Raising a lower bound one Pauli string at a time: 12 electrons in 10 orbitals of cyclopentadienone with its O–C2 bond stretched to 1.40 Å

Cyclopentadienone (C₅H₄O, SMILES O=C1C=CC=C1, with its heavy atoms numbered from the left), with its O–C2 bond stretched from 1.20 to 1.40 Å. It lies in the yz plane. Bond lengths in Å: C5–C6 1.33. We keep 12 electrons in 10 localized RHF/6-31G orbitals, and freeze the other 30. Filled in the mean field: 1 = s(O), 2 = σ(C5–C6), 3 = σ(O–C2), 4 = πx(C5–C6), 5 = py(O), 6 = πx(O–C2). Empty: 7 = πx*(O–C2), 8 = πx*(C5–C6), 9 = σ*(O–C2), 10 = σ*(C5–C6).

We keep only the states in which each of the orbital pairs (2, 10), (3, 9), (4, 8) and (6, 7) holds one up and one down electron. Orbitals 1 and 5 stay full. Each electron is then a qubit, which is 0 in the first orbital of its pair and 1 in the second. Qubits 1, 2, 3 and 4 are the pairs' up electrons, and 5, 6, 7 and 8 their down electrons. Leaving out states can only raise the energy, so a lower bound for these qubits is not one for the whole active space. In Pauli strings, with rounded coefficients in millihartree and without its constant or any very small terms, H is defined as the average of this sum and its image under the exchange of qubits 1 ↔ 5, 2 ↔ 6, 3 ↔ 7 and 4 ↔ 8:
6 X1 − 1268 Z1 − 211 X2 − 1051 Z2 − 343 Z3 − 151 X4 − 390 Z4 + 10 X1X2 + 144 X1X3 − 12 X1Z3 − 20 Y1Y3 − 14 Z1Z3 + 7 X1X4 + 9 X1Z4 + 146 X1X5 + 2 X1Z5 + 16 Z1Z5 + 10 X1X6 + 213 X1X7 − 17 X1Z7 + 2 Z1X7 + 11 Z1Z7 + 7 X1X8 + 10 X1Z8 − 2 Z1X8 + 12 X2X3 − 4 X2Z3 + 199 X2X4 + 90 X2Z4 − 14 Y2Y4 + 15 Z2X4 − 3 Z2Z4 + 190 X2X6 + 22 X2Z6 + 14 Z2Z6 + 11 X2X7 − 5 X2Z7 + 261 X2X8 + 109 X2Z8 + 16 Z2X8 + 17 Z2Z8 + 17 X3X4 + 5 X3Z4 − 4 Y3Y4 + 4 Z3X4 + 3 Z3Z4 + 134 X3X7 − 21 X3Z7 + 7 Z3Z7 + 8 X3X8 + 12 X3Z8 − 6 Z3X8 − 3 Z3Z8 + 148 X4X8 + 125 X4Z8 + 32 Z4Z8

E₀ is the lowest eigenvalue of this H. Its energy is linear in the moments, the expectation values of Pauli strings. As H is real, we can take the state to be real, so that strings with an odd number of Y's have moment zero. We also average the state over the exchange, so that a string and its image have the same moment. Minimizing ⟨H⟩ over all values of the moments that meet a chosen set of necessary conditions is a semidefinite program, and gives a lower bound (the moment or sum-of-squares hierarchy, or bootstrap).

The conditions that we impose are:
- Box bounds: every moment is within ±1.
- The square O†O has ⟨O†O⟩ ≥ 0 for every real combination O of the operators in a chosen basis, so that their moment matrix ⟨A†B⟩ is positive semidefinite. The basis can hold 1 and any string on one or two qubits, times i if it has an odd number of Y's. Products follow from X² = Y² = Z² = 1, XY = iZ, YZ = iX and ZX = iY. A moment enters the program when it first appears in H or in a condition, so a larger basis can bring new unknowns. So we test a candidate on the known part of its matrix, leaving out the operators whose products with it are new moments.

This H is small enough to diagonalize, so we do that first. To make a trial state, we take the main kets of the exact lowest state, and optimize and round their amplitudes. This trial state, which we don't normalize, gives an upper bound. Its kets give the qubits in order, with Z = 1 on 0 and Z = −1 on 1.
ψ = 100|00000000⟩ − 18|00010001⟩ − 17|00100010⟩ − 8|01000100⟩ − 7|00010100⟩ − 7|01000001⟩ − 6|00010000⟩ − 6|00000001⟩ − 5|10001000⟩ − 5|00101000⟩ − 5|10000010⟩ − 4|01010000⟩ − 4|00000101⟩ − 3|10100000⟩ − 3|00001010⟩ + 3|00110011⟩ − 2|01010001⟩ − 2|00010101⟩ + 2|01010101⟩ + |01000000⟩ − |00110000⟩ + |00000100⟩ + |00110010⟩ + |10101010⟩ + |01100110⟩ + |00110110⟩ + |10011001⟩ + |00111001⟩ − |00000011⟩ + |00100011⟩ + |01100011⟩ + |10010011⟩
Its energy is U ≈ −3086.487, and its correlation energy, counted from its first ket, is 114. By the gap we mean U minus the lower bound, and by a gain or loss a rise or fall of the lower bound. We also use E₀ to judge our progress and decide when to stop.

We start with these operators in the basis:
Basis: 1, Z1, X2, Z2, Z3, X4, Z4, Z5, X6, Z6, Z7, X8, Z8, X1X3, X1X5, X1X7, X2X4, X2Z4, X2X6, X2X8, X2Z8, X3X5, X3X7, X4X6, Z4X6, X4X8, X4Z8, Z4X8, Z4Z8, X5X7, X6X8, X6Z8
The bound is then −3306.8.

At each step we look for single operators or small groups that would rule out the current minimizer, and shortlist them, mainly by cheap estimates that use ψ. We try each candidate by solving again, and keep the one that raises the bound most per operator. Those that we show or work through are picked afterwards: the winner, and a sample that favours large gains and violations. Choices are made before rounding, and ties or very near ties are broken arbitrarily. Gains, losses and computed bounds follow from the rounded gaps, so a very small gain or loss shows as zero. Moments, matrix entries, weights and other diagnostics are each rounded from unrounded values, so they can disagree in the last digits, or show as zero when small. Numbers are computed in floating point unless they are called proved. Proved bounds are rounded outwards, and the windows between them come from the printed numbers, as do percentages. By the minimizer we mean the optimal moments, taken near their analytic centre if they aren't unique.

The dual solution is a certificate: it writes ⟨H⟩ as the bound plus nonnegative terms, such as weighted squares. A term's slack is its value in ψ, so the slacks add up to the gap and show where the bound, or ψ, falls short. In a tight certificate, an operator's square can therefore have a large weight only if the operator nearly annihilates ψ. A certificate's split into squares isn't unique, so squares that we quote in different places can come from different splits.

Step 1. The gap is 220.3. We try 29 candidates, and show 10.
(a) The minimizer has ⟨X1⟩ = −1 (0.00 in ψ; coefficient 6 in ⟨H⟩, counting every term with this moment), ⟨X3X4⟩ = −1 (−0.02 in ψ; coefficient 17 in ⟨H⟩) and ⟨X1X3X4⟩ = −0.79 (0.00 in ψ; coefficient 0 in ⟨H⟩). For O = X5X8 + 0.9 X8 + 0.9 X5X7,
⟨O†O⟩ = 2.62 + 1.8⟨X1⟩ + 1.8⟨X3X4⟩ + 1.62⟨X1X3X4⟩ = 2.62 − 1.80 − 1.80 − 1.28 = −2.26, against 2.6 in ψ.
Adding X5X8 would bring in 17 new moments, and constrain ⟨X3X4⟩, ⟨X1X2⟩, ⟨X1X6⟩, ⟨X1Z8⟩ and 4 more, whose box-bound terms have slack 17 + 10 + 10 + 10 + 28 = 75. It gains 41.9.
(b) The minimizer has ⟨Z1X7⟩ = −1 (0.00 in ψ; coefficient 2 in ⟨H⟩), ⟨X3Z7⟩ = 1 (0.00 in ψ; coefficient −21 in ⟨H⟩) and ⟨Z1Z3⟩ = 0.89. For O = X3 + Z5 − Z7,
⟨O†O⟩ = 3 + 2⟨Z1X7⟩ − 2⟨X3Z7⟩ − 2⟨Z1Z3⟩ = 3.00 − 2.00 − 2.00 − 1.78 = −2.78, against 1.1 in ψ.
Adding X3 would bring in 19 new moments, and constrain ⟨X3Z7⟩, ⟨X3X4⟩, ⟨X3Z8⟩, ⟨X2X3⟩ and 5 more, whose box-bound terms have slack 21 + 17 + 12 + 12 + 32 = 94. It gains 71.3.
Gains from other candidates: X1 → 67.8; X5 → 67.8; X1Z4 → 48.5; X1X6 → 45.6; X2X5 → 45.6; X4X5 → 41.1; X5X6 → 45.5; X7X8 → 51.5.
We keep X3.

Step 2. The gap is 149.0. We try 29 candidates, and show 9.
(a) The minimizer has ⟨X1Z3⟩ = 1 (0.00 in ψ; coefficient −12 in ⟨H⟩), ⟨X1Z5⟩ = −1 (0.00 in ψ; coefficient 2 in ⟨H⟩) and ⟨Z1Z7⟩ = 0.93. For O = X1 − Z3 + Z5,
⟨O†O⟩ = 3 − 2⟨X1Z3⟩ + 2⟨X1Z5⟩ − 2⟨Z1Z7⟩ = 3.00 − 2.00 − 2.00 − 1.86 = −2.86, against 1.1 in ψ.
Adding X1 would bring in 15 new moments, and constrain ⟨X1Z7⟩, ⟨X1Z3⟩, ⟨X1X2⟩, ⟨X1X6⟩ and 5 more, whose box-bound terms have slack 17 + 12 + 10 + 10 + 35 = 84. It gains 72.4.
(b) The minimizer has ⟨X1X8⟩ = −1 (0.00 in ψ; coefficient 7 in ⟨H⟩) and ⟨X1X4X5X8⟩ = −0.75 (0.03 in ψ; coefficient 0 in ⟨H⟩). For O = X1X4 + 0.9 X1X5 + 0.9 X4X8,
⟨O†O⟩ = 2.62 + 3.6⟨X1X8⟩ + 1.62⟨X1X4X5X8⟩ = 2.62 − 3.60 − 1.22 = −2.20, against 2.7 in ψ.
Adding X1X4 would bring in 17 new moments, and constrain ⟨X1X2⟩, ⟨X1X6⟩, ⟨X1Z8⟩, ⟨X1X8⟩ and ⟨X1X4⟩, whose box-bound terms have slack 10 + 10 + 10 + 7 + 7 = 44. It gains 32.2.
Gains from other candidates: X5 → 73.4; X1X2, X2X5 and X2Z7 → 73.5; iX2Y4 → 13.8; Y2Y4 → 12.5; X2X5 → 33.3; X5X8 → 32.0; iX6Y8 → 13.8.
We keep X5.

In tables, O combines the new operators, and perhaps some already in the basis, so that its square has a negative average at the minimizer.

Step 3. The gap is 75.6. We try 30 candidates, and show 7.
Terms with most slack, taking at most one from each block: the square of X3 + 0.74 X5 − 0.73 Z7 + 0.67 X4 + … with weight 11 has 27; 20(1 − ⟨Y1Y3⟩) has 18.
The off-diagonal moments that lower the minimizer's energy most, relative to ψ, are ⟨Y1Y3⟩ = 1 (0.08 in ψ; coefficient −20 in ⟨H⟩), ⟨X3X4⟩ = −0.89 (−0.02 in ψ; coefficient 17 in ⟨H⟩) and ⟨Y2Y4⟩ = 1 (0.10 in ψ; coefficient −14 in ⟨H⟩).
The minimizer has ⟨Y1Y3⟩ = 1 (0.08 in ψ; coefficient −20 in ⟨H⟩) and ⟨Z1⟩ = 0.99. For O = Z5 + 0.7 iX5Y7 − 0.7,
⟨O†O⟩ = 1.98 − 1.4⟨Y1Y3⟩ − 1.4⟨Z1⟩ = 1.98 − 1.40 − 1.39 = −0.81, against 0.49 in ψ.
Adding iX5Y7 would constrain ⟨Y1Y3⟩, whose box-bound term has slack 18. It gains 22.3.
Other candidates:
add | O | ⟨O†O⟩ | in ψ | gain
iX1Y3 | Z1 + 0.7 iX1Y3 − 0.7 | −0.80 | 0.49 | 21.2
Y1Y7, Y3Y7 | Y3Y7 − 0.7 Y1Y7 + 0.7 X3X7 | −0.79 | 0.49 | 18.9
iX3Y4 | Z3 − 0.7 Z7 + 0.7 iX3Y4 | −0.79 | 0.57 | 10.7
iY5X7 | Z7 + iY5X7 − 0.6 Z6 + 0.6 X5X7 | −1.6 | 0.31 | 23.1
Z5Z7 | Z5Z7 − 0.7 Z7 + 0.7 X5X7 | −0.80 | 0.49 | 19.6
iX7Y8 | Z7 − 0.7 Z3 + 0.7 iX7Y8 | −0.79 | 0.57 | 10.7
We keep iY5X7. To see why iY5X7 and X5X7 go together, note that iY5X7|00000000⟩ = −X5X7|00000000⟩. So this ket of ψ is annihilated by iY5X7 + X5X7. Its square averages to 0.023 in ψ, against 1.0 for iY5X7 alone. The new certificate has iY5X7 in the square of X5X7 + 0.99 iY5X7 + 0.11 X1X7 + 0.03 Z7 + …, with weight 293, and its cross terms with iY5X7 supply all of the coefficient −20 of ⟨Y1Y3⟩ in ⟨H⟩.

Step 4. The gap is 52.5. We try 30 candidates, and show 6.
Terms with most slack: the square of X3 − 0.83 Z7 + 0.81 X4 + 0.75 X5 + … with weight 9.0 has 25; 14(1 − ⟨Y2Y4⟩) has 13.
Off the diagonal, the energy is lowered most by ⟨X3X4⟩ = −0.88 (−0.02 in ψ; coefficient 17 in ⟨H⟩), ⟨Y2Y4⟩ = 1 (0.10 in ψ; coefficient −14 in ⟨H⟩) and ⟨X1X2⟩ = −0.43 (0.00 in ψ; coefficient 10 in ⟨H⟩).
The minimizer has ⟨Y3Y4⟩ = 1 (0.02 in ψ; coefficient −4 in ⟨H⟩) and ⟨Z3Z7⟩ = 0.98. For O = Z3 − 0.7 Z7 + 0.7 iX3Y4,
⟨O†O⟩ = 1.98 − 1.4⟨Z3Z7⟩ − 1.4⟨Y3Y4⟩ = 1.98 − 1.37 − 1.40 = −0.79, against 0.57 in ψ.
Adding iX3Y4 would bring in the new moment ⟨Y1X3X7Y8⟩. It gains 11.3.
Other candidates:
add | O | ⟨O†O⟩ | in ψ | gain
iX2Y4 | Z2 + 0.7 iX2Y4 − 0.7 | −0.78 | 0.47 | 13.8
iZ2Y4 | X2 − iZ2Y4 − 0.6 X2Z4 − 0.6 X4Z8 | −1.4 | 0.36 | 19.4
iY3X7, iX4Y7, iY4X7 | iY4X7 − 0.7 iY3X7 − 0.6 X4X8 − 0.5 iX4Y7 | −1.0 | 1.2 | 11.0
iY6X8 | iY6X8 + 0.7 Z8 + 0.7 X6X8 | −0.78 | 0.47 | 13.7
Z6Z8 | Z6Z8 − 0.7 Z8 + 0.7 X6X8 | −0.78 | 0.47 | 12.8
We keep iZ2Y4. Note that iZ2Y4|00000000⟩ = −X4|00000000⟩. So this ket of ψ is annihilated by iZ2Y4 + X4. Its square averages to 0.20 in ψ, against 1.0 for iZ2Y4 alone. The new certificate has iZ2Y4 in the square of iZ2Y4 + 0.89 X4 − 0.24 X2 − 0.64 + …, with weight 29, and its cross terms with iZ2Y4 supply all of the coefficient −14 of ⟨Y2Y4⟩ in ⟨H⟩.

If a square averages to −v at the minimizer, forcing it up to zero should raise the bound by about kv²/2, where k is its stiffness. A new operator often gains more than that, since it allows other squares too. One extra solve gives the stiffness of every square: 1/k = gᵀ(∇²Φ)⁻¹g, where g is the gradient of that average with respect to the independent moments, and Φ = −μ Σ log det is the interior-point solver's barrier, summed over the blocks and scalar inequalities, at the central path's point with μ = gap/200. These estimates can be a poor guide, so we leave them out at steps where box bounds account for much of the gap, and out of a step's table, or its set of worked examples, if that has an estimate far above the gap.

Step 5. The gap is 33.1. We try 30 candidates, and show 7.
Terms with most slack: the square of Z7 − 0.9 X3 − 0.87 X5 − 0.86 X4 + … with weight 7.7 has 20.
Off the diagonal, the energy is lowered most by ⟨X2X3⟩ = −0.68 (0.00 in ψ; coefficient 12 in ⟨H⟩), ⟨X1X2⟩ = −0.57 (0.00 in ψ; coefficient 10 in ⟨H⟩), ⟨X4X8⟩ = −0.36 (−0.33 in ψ; coefficient 148 in ⟨H⟩) and ⟨X3X4⟩ = −0.29 (−0.02 in ψ; coefficient 17 in ⟨H⟩).
The minimizer has ⟨Y3Y4⟩ = 1 (0.02 in ψ; coefficient −4 in ⟨H⟩) and ⟨Z1Z4Z8⟩ = 0.93. For O = iY4Z5 − 0.7 iY3Z5 + 0.7 X4Z8,
⟨O†O⟩ = 1.98 − 1.4⟨Y3Y4⟩ − 1.4⟨Z1Z4Z8⟩ = 1.98 − 1.40 − 1.30 = −0.72, against 0.62 in ψ.
Adding iY3Z5 and iY4Z5 would bring in 10 new moments, and give the enlarged matrix the lowest eigenvalue −0.62, whose eigenvector's square has stiffness 100, which suggests a gain of 19. They gain 7.7, and separately they gain 3.9 and 1.6.
Other candidates:
add | lowest eigenvector of the enlarged matrix | eigenvalue −v | eigenvector's square in ψ | k | kv²/2 | gain
iY5 | 0.7 X5 + 0.5 iY5 + 0.2 X6 + 0.2 X4X8 + … | −0.43 | 0.39 | 67 | 6.2 | 9.4
iZ1Y5 | 0.7 X5 + 0.5 iZ1Y5 + 0.2 X6 + 0.2 X4X8 + … | −0.43 | 0.40 | 64 | 5.9 | 9.3
iY2Z7 | 0.7 X2 + 0.5 iY2Z7 + 0.4 X3 + 0.3 X5 + … | −0.25 | 0.32 | 140 | 4.4 | 5.0
iX3Y4 | 0.7 Z3 + 0.5 iX3Y4 + 0.2 X4X8 + 0.2 Z4 + … | −0.65 | 0.41 | 37 | 7.8 | 6.6
iY7X8 | 0.8 Z8 + 0.5 iY7X8 + 0.2 Z7 − 0.2 Z4 + … | −0.55 | 0.29 | 140 | 21 | 5.0
Y7Y8 | 0.5 Y7Y8 + 0.2 Z7 + 0.2 Z8 − 0.8 + … | −0.51 | 0.26 | 160 | 21 | 3.9
We keep iY5. Note that iY5|00000000⟩ = −X5|00000000⟩. So this ket of ψ is annihilated by iY5 + X5. Its square averages to 0.023 in ψ, against 1.0 for iY5 alone. The new certificate has iY5 in the square of X5 + 0.98 iY5 − 0.33 Z3 + 0.32 X3 + …, with weight 26.

Step 6. The gap is 23.67. We try 30 candidates, and show 10.
Terms with most slack: the square of Z7 − 0.86 X3 − 0.84 X4 − 0.78 X5 + … with weight 11 has 14; 4.0(1 − ⟨Y3Y4⟩) has 3.9.
(a) The minimizer has ⟨Y3Y4⟩ = 1 (0.02 in ψ; coefficient −4 in ⟨H⟩) and ⟨Z3Z7⟩ = 0.98. For O = iY3Z7 + 0.7 X3 − 0.7 iY4Z7,
⟨O†O⟩ = 1.98 − 1.4⟨Z3Z7⟩ − 1.4⟨Y3Y4⟩ = 1.98 − 1.37 − 1.40 = −0.79, against 0.57 in ψ.
Adding iY3Z7 and iY4Z7 would bring in 8 new moments, and give eigenvalue −0.69 and stiffness 92, so we expect 22. They gain 13.02, and separately they gain 8.92 and 1.17.
(b) The minimizer has ⟨X2X3⟩ = −0.67 (0.00 in ψ; coefficient 12 in ⟨H⟩). For O = X3 + 0.8 iY3Z7 + 0.6 X2,
⟨O†O⟩ = 2 − 1.6⟨Z3Z7⟩ + 1.2⟨X2X3⟩ = 2.00 − 1.57 − 0.80 = −0.37, against 0.42 in ψ.
Adding iY3Z7 would bring in 4 new moments, and give eigenvalue −0.36 and stiffness 79, so we expect 5.1. It gains 8.92.
Gains from other candidates: iZ1Y3 → 6.55; Y2Y4 → 0.76; iY2Z5 → 4.27; iX3Y4 → 7.20; iY3X4 → 4.06; iY3Z4 → 6.14; iY3Z6 and iY4Z6 → 5.76; iX7Y8 → 7.18.
We keep iY3Z7. Note that iY3Z7|00000000⟩ = −X3|00000000⟩. So this ket of ψ is annihilated by iY3Z7 + X3. Its square averages to 0.026 in ψ, against 1.0 for iY3Z7 alone. The new certificate has iY3Z7 in the square of X3 + 0.95 iY3Z7 − 0.42 Z7 + 0.43 + …, with weight 26.

Step 7. The gap is 14.75. We try 30 candidates, and show 10.
Terms with most slack: the square of X3 + 0.93 X5 + 0.84 iY3Z7 + 0.81 iY5 + … with weight 22 has 4.3; 4.0(1 − ⟨Y3Y4⟩) has 3.9.
Off the diagonal, the energy is lowered most by ⟨Y3Y4⟩ = 1 (0.02 in ψ; coefficient −4 in ⟨H⟩), ⟨X1X7⟩ = −0.094 (−0.083 in ψ; coefficient 213 in ⟨H⟩), ⟨X2X8⟩ = −0.121 (−0.113 in ψ; coefficient 261 in ⟨H⟩) and ⟨X2X4⟩ = −0.049 (−0.039 in ψ; coefficient 199 in ⟨H⟩).
add | O | ⟨O†O⟩ | in ψ | gain
iY3, iY4 | iY4 − 0.7 iY3 + 0.7 X4Z8 | −0.75 | 0.61 | 6.68
Y1Y7 | X1X7 + 0.8 Z3 + 0.8 Y1Y7 − 0.7 Z7 + 0.3 X1X3 + 0.1 X5X7 | −0.046 | 0.026 | 0.59
iZ2Y3 | iZ2Y4 − 0.7 iZ2Y3 + 0.7 X4Z8 | −0.75 | 0.61 | 3.39
iX3Y4 | Z3 − 0.7 Z7 + 0.7 iX3Y4 | −0.76 | 0.57 | 5.24
X3Z4, Z3X4 | Z3X4 − 0.7 X4 − 0.7 X3Z4 | −0.72 | 0.64 | 4.26
iZ3Y4 | X3 − 0.7 iZ3Y4 + 0.7 iY3Z7 | −0.76 | 0.57 | 4.31
iY3Z5, iY4Z5 | iY4Z5 − 0.7 iY3Z5 + 0.7 X4Z8 | −0.73 | 0.62 | 4.02
iY4Z7 | iY3Z7 + 0.7 X3 − 0.7 iY4Z7 | −0.76 | 0.57 | 4.10
Z5Z7 | Z7 − Z5Z7 + 0.2 X3X5 + 0.1 X1X5 | −0.024 | 0.013 | 0.83
iX7Y8 | Z7 − 0.7 Z3 + 0.7 iX7Y8 | −0.76 | 0.57 | 5.21
We keep iX3Y4.

Step 8. The gap is 9.51. We try 29 candidates, and show 7.
Terms with most slack: the square of X5 + 0.91 iY5 + 0.77 X3 + 0.63 iY3Z7 + … with weight 24 has 3.5.
Off the diagonal, the energy is lowered most by ⟨X2X8⟩ = −0.121 (−0.113 in ψ; coefficient 261 in ⟨H⟩), ⟨X2X4⟩ = −0.050 (−0.039 in ψ; coefficient 199 in ⟨H⟩) and ⟨X1X5⟩ = −0.106 (−0.092 in ψ; coefficient 146 in ⟨H⟩).
add | eigenvector | −v | in ψ | k | kv²/2 | gain
X1, X7 | 0.6 X5 + 0.6 iY5 + 0.3 iZ2Y4 + 0.2 X4 + … | −0.024 | 0.041 | 2600 | 0.75 | 2.04
Y2Y4 | 0.4 Y2Y4 + 0.4 X2X4 + 0.2 Z2 − 0.7 + … | −0.018 | 0.0037 | 2600 | 0.42 | 0.40
iY2Z4 | 0.6 iY2Z4 − 0.4 X3X7 + 0.3 X2Z4 + 0.3 X2Z8 + … | −0.38 | 0.42 | 4.9 | 0.35 | 2.17
Z2Z4 | 0.6 Z2Z4 − 0.5 Z4 − 0.4 Z2 + 0.4 + … | −0.018 | 0.0044 | 5700 | 0.92 | 1.02
X2X7, iY2X7 | 0.7 X2X7 + 0.6 iY2X7 + 0.3 X3X7 − 0.3 X3 + … | −0.091 | 0.21 | 110 | 0.46 | 1.48
iX3Y7 | 0.7 X3X7 + 0.5 iX3Y7 + 0.2 X4X8 + 0.2 Z7 + … | −0.43 | 0.35 | 14 | 1.3 | 1.62
iY3X7 | 0.7 X3X7 + 0.5 iY3X7 + 0.2 X4X8 + 0.2 Z3 + … | −0.43 | 0.35 | 14 | 1.3 | 1.41
We keep iY2Z4. Note that iY2Z4|00000000⟩ = −X2Z4|00000000⟩. So this ket of ψ is annihilated by iY2Z4 + X2Z4. Its square averages to 0.051 in ψ, against 1.0 for iY2Z4 alone. The new certificate has iY2Z4 in the square of X2Z4 + 0.93 iY2Z4 + 0.23 Z4X8 + 0.14 iZ2Y4 + …, with weight 187, and its cross terms with iY2Z4 supply 48 of the coefficient 199 of ⟨X2X4⟩ in ⟨H⟩.

Step 9. The gap is 7.34. We try 29 candidates, and show 9.
add | eigenvector | −v | in ψ | k | kv²/2 | gain
X1 | 0.5 X5 + 0.5 iY5 + 0.4 iY2Z4 + 0.1 X1 + … | −0.014 | 0.038 | 3300 | 0.32 | 0.85
iY6 | 0.7 X6 + 0.6 iY6 − 0.3 X3X7 + 0.2 X8 + … | −0.082 | 0.16 | 62 | 0.21 | 1.77
X2Z7, iY2Z7, X6Z7 | 0.6 X2Z7 + 0.4 X6Z7 − 0.3 X6 − 0.4 + … | −0.12 | 0.042 | 13 | 0.09 | 0.51
Y3Y5 | 0.6 X3X5 + 0.5 Y3Y5 + 0.5 Z7 − 0.3 Z5 + … | −0.016 | 0.0029 | 1600 | 0.20 | 0.25
iX3Y7 | 0.6 X3X7 + 0.5 iX3Y7 + 0.2 X4X8 + 0.2 Z7 + … | −0.33 | 0.20 | 6.9 | 0.38 | 0.97
iY3X7 | 0.7 X3X7 + 0.5 iY3X7 + 0.2 X4X8 + 0.2 Z3 + … | −0.33 | 0.20 | 6.7 | 0.36 | 0.87
Z3Z8 | 0.6 Z3Z8 − 0.4 X3X7 − 0.3 Z8 − 0.3 Z3 + … | −0.21 | 0.13 | 14 | 0.31 | 0.34
Z4X7 | 0.6 iY2Z4 + 0.5 X2Z4 + 0.3 X5 + 0.2 Z4X7 + … | −0.019 | 0.035 | 1300 | 0.23 | 0.81
iX4Y8 | 0.6 X4X8 + 0.5 iX4Y8 + 0.4 X3X7 + 0.2 Z8 + … | −0.22 | 0.25 | 6.0 | 0.15 | 1.05
We keep iY6.

Step 10. The gap is 5.57. We try 29 candidates, and show 6.
Off the diagonal, the energy is lowered most by ⟨X2X8⟩ = −0.125 (−0.113 in ψ; coefficient 261 in ⟨H⟩), ⟨X1X7⟩ = −0.092 (−0.083 in ψ; coefficient 213 in ⟨H⟩), ⟨X1X5⟩ = −0.104 (−0.092 in ψ; coefficient 146 in ⟨H⟩) and ⟨X2X4⟩ = −0.046 (−0.039 in ψ; coefficient 199 in ⟨H⟩).
add | eigenvector | −v | in ψ | k | kv²/2 | gain
X1 | 0.6 X5 + 0.5 iY5 + 0.4 iZ2Y4 + 0.1 X1 + … | −0.012 | 0.031 | 1800 | 0.13 | 0.64
iY2 | 0.6 iY2 + 0.5 X2 − 0.4 iY2Z4 − 0.3 X2Z4 + … | −0.0089 | 0.0060 | 16000 | 0.63 | 1.18
Y1Y3 | 0.7 Z3 + 0.4 Y1Y3 + 0.4 X1X3 − 0.4 + … | −0.0056 | 0.0026 | 19000 | 0.30 | 0.27
iX3Y7 | 0.6 X3X7 + 0.6 iX3Y7 + 0.2 X4X8 + 0.2 Z7 + … | −0.18 | 0.13 | 1.4 | 0.02 | 0.49
iY3X7 | 0.6 X3X7 + 0.6 iY3X7 + 0.2 X4X8 + 0.2 Z3 + … | −0.17 | 0.13 | 1.4 | 0.02 | 0.45
iZ5Y7 | 0.7 X5 + 0.7 iY5 + 0.1 Z5 − 0.06 iZ5Y7 + … | −0.0037 | 0.014 | 61000 | 0.42 | 0.22
We keep iY2. The new certificate has iY2 in the square of iY2 + 0.91 X2 + 0.33 X4 + 0.31 X8 + …, with weight 221.

Step 11. The gap is 4.39. We try 29 candidates, and show 10.
add | eigenvector | −v | in ψ | k | kv²/2 | gain
iY7 | 0.7 iY5 + 0.6 X5 + 0.3 Z7 − 0.06 iY7 + … | −0.0040 | 0.012 | 49000 | 0.39 | 0.24
X1X6, iX1Y6 | 0.7 Z1 + 0.2 iX1Y6 + 0.2 X1X6 − 0.6 + … | −0.0029 | 0.0035 | 37000 | 0.16 | 0.35
iX1Y7 | 0.7 X1X7 + 0.5 iX1Y7 − 0.3 X2X4 + 0.2 X6X8 + … | −0.19 | 0.19 | 1.7 | 0.03 | 0.28
iY2X4 | 0.6 X2X4 + 0.6 iY2X4 − 0.3 X1X7 + 0.2 X3X5 + … | −0.19 | 0.20 | 1.4 | 0.03 | 0.15
Y2Y4 | 0.5 X3 + 0.5 iY3Z7 + 0.5 X2X4 + 0.4 Y2Y4 + … | −0.021 | 0.013 | 480 | 0.11 | 0.12
iY3X5 | 0.7 X3X5 + 0.5 iY3X5 − 0.3 X6X8 + 0.2 X2X4 + … | −0.20 | 0.19 | 1.6 | 0.03 | 0.30
X3Z8 | 0.4 Z3 − 0.3 X3Z8 + 0.3 X6 − 0.6 + … | −0.017 | 0.020 | 1500 | 0.22 | 0.43
iY4X5 | 0.4 X8 − 0.4 Z4X8 − 0.4 Z4Z8 − 0.09 iY4X5 + … | −0.0081 | 0.017 | 3400 | 0.11 | 0.27
X5Z8 | 0.5 Z5 + 0.3 X5 − 0.3 X5Z8 − 0.6 + … | −0.014 | 0.019 | 2100 | 0.21 | 0.50
iY5Z8 | 0.7 Z5 − 0.5 Z1 − 0.3 Z3 + 0.2 iY5Z8 + … | −0.0049 | 0.010 | 7700 | 0.09 | 0.25
We keep X5Z8.

Step 12. The gap is 3.89. We try 29 candidates, and show 9.
Terms with most slack: the square of X2 + 0.98 X6 + 0.97 iY2 + 0.85 iY6 + … with weight 120 has 1.2.
Off the diagonal, the energy is lowered most by ⟨X1X7⟩ = −0.092 (−0.083 in ψ; coefficient 213 in ⟨H⟩), ⟨X2X8⟩ = −0.119 (−0.113 in ψ; coefficient 261 in ⟨H⟩) and ⟨X1X5⟩ = −0.101 (−0.092 in ψ; coefficient 146 in ⟨H⟩).
add | eigenvector | −v | in ψ | k | kv²/2 | gain
Z3X4 | 0.6 X8 + 0.5 Z3X4 − 0.5 Z4X8 − 0.3 X4 + … | −0.12 | 0.045 | 11 | 0.08 | 0.10
Y3Y5 | 0.6 X3X5 + 0.5 Y3Y5 + 0.5 Z7 − 0.2 Z5 + … | −0.016 | 0.0033 | 800 | 0.10 | 0.13
iX3Y7 | 0.7 X3X7 + 0.5 iX3Y7 + 0.4 X4X8 + 0.2 Z7 + … | −0.35 | 0.25 | 1.1 | 0.07 | 0.31
iY3X7 | 0.7 X3X7 + 0.5 iY3X7 + 0.4 X4X8 + 0.2 Z3 + … | −0.35 | 0.25 | 1.0 | 0.06 | 0.31
X3Z8 | 0.5 X5X7 + 0.5 iY5X7 − 0.4 X3Z8 + 0.4 X3 + … | −0.054 | 0.043 | 10 | 0.01 | 0.35
Z3X8 | 0.6 X4 + 0.5 Z3X8 − 0.3 X4Z8 − 0.3 X8 + … | −0.14 | 0.052 | 7.0 | 0.07 | 0.09
iZ4Y7, X7Z8 | 0.7 X7Z8 + 0.6 iZ4Y7 + 0.4 X3 − 0.1 X3X5 + … | −0.085 | 0.11 | 15 | 0.05 | 0.22
X7X8 | 0.5 X5X7 + 0.5 iY5X7 + 0.09 X7X8 + 0.4 + … | −0.0062 | 0.012 | 5200 | 0.10 | 0.22
Z7X8 | 0.7 X4 + 0.5 Z7X8 + 0.3 iZ2Y4 − 0.3 X4Z8 + … | −0.14 | 0.044 | 8.3 | 0.08 | 0.11
We keep X3Z8.

Steps 13 to 18, showing only what we keep:
step | gap | add | O | ⟨O†O⟩ | in ψ | gain
13 | 3.54 | iX3Y7 | X3X7 + 0.7 iX3Y7 + 0.5 Z4 + 0.5 X4X8 | −0.56 | 0.49 | 0.24
14 | 3.30 | Z2X6 | (no short one found with round coefficients and a sizeable violation) | – | – | 0.19
15 | 3.11 | X7X8 | X5X7 + iY5X7 + 0.1 X1X7 + 0.1 X3X7 + 0.1 X7X8 + 0.09 | −0.0056 | 0.011 | 0.18
16 | 2.925 | iY1X7 | X1X7 + 0.9 iY1X7 − 0.5 X2X6 | −0.25 | 0.27 | 0.184
17 | 2.741 | iY1 | X5 + iY5 − 0.1 iY1 + 0.1 X3 + 0.1 X4X6 + 0.06 X2X4 | −0.0035 | 0.017 | 0.172
18 | 2.569 | X7 | X5 + iY5 − 0.11 iY1 − 0.1 iY3Z7 + 0.07 X7 + 0.04 X4X6 | −0.0012 | 0.0027 | 0.206

With 18 operators added, the bound is −3088.850 and the gap is 2.363. We stop here, because little is left to gain in this way.

The sum-of-squares certificate for the conditions that we chose, rounded to rational numbers and verified in exact arithmetic, proves E₀ ≥ −3088.851. These are some of its main squares:
weight | operator | slack
277 | iY2 + 0.88 X2 + 0.34 X4 + 0.31 X8 + … | 0.40
226 | X5 + iY5 − 0.21 Z5 + 0.24 + … | 0.33
213 | Z5 − 0.18 Z7 − 0.12 X1X5 − 0.82 + … | 0.25
169 | iY6 + 0.92 X6 + 0.16 X2 + 0.16 X4 + … | 0.24
101 | Z3 − 0.37 X3X7 + 0.31 Z1 − 1.33 + … | 0.29
96 | X1X7 + 0.95 iY1X7 + 0.38 X5X7 + 0.27 iY5X7 + … | 0.17

With the trial state, we have proved −3088.851 ≤ E₀ ≤ −3086.487, a window of 2.364, or 2.1% of ψ's correlation energy. Our earlier diagonalization gave E₀ ≈ −3088.373, so the lower bound is off by 0.478 and the upper by 1.886.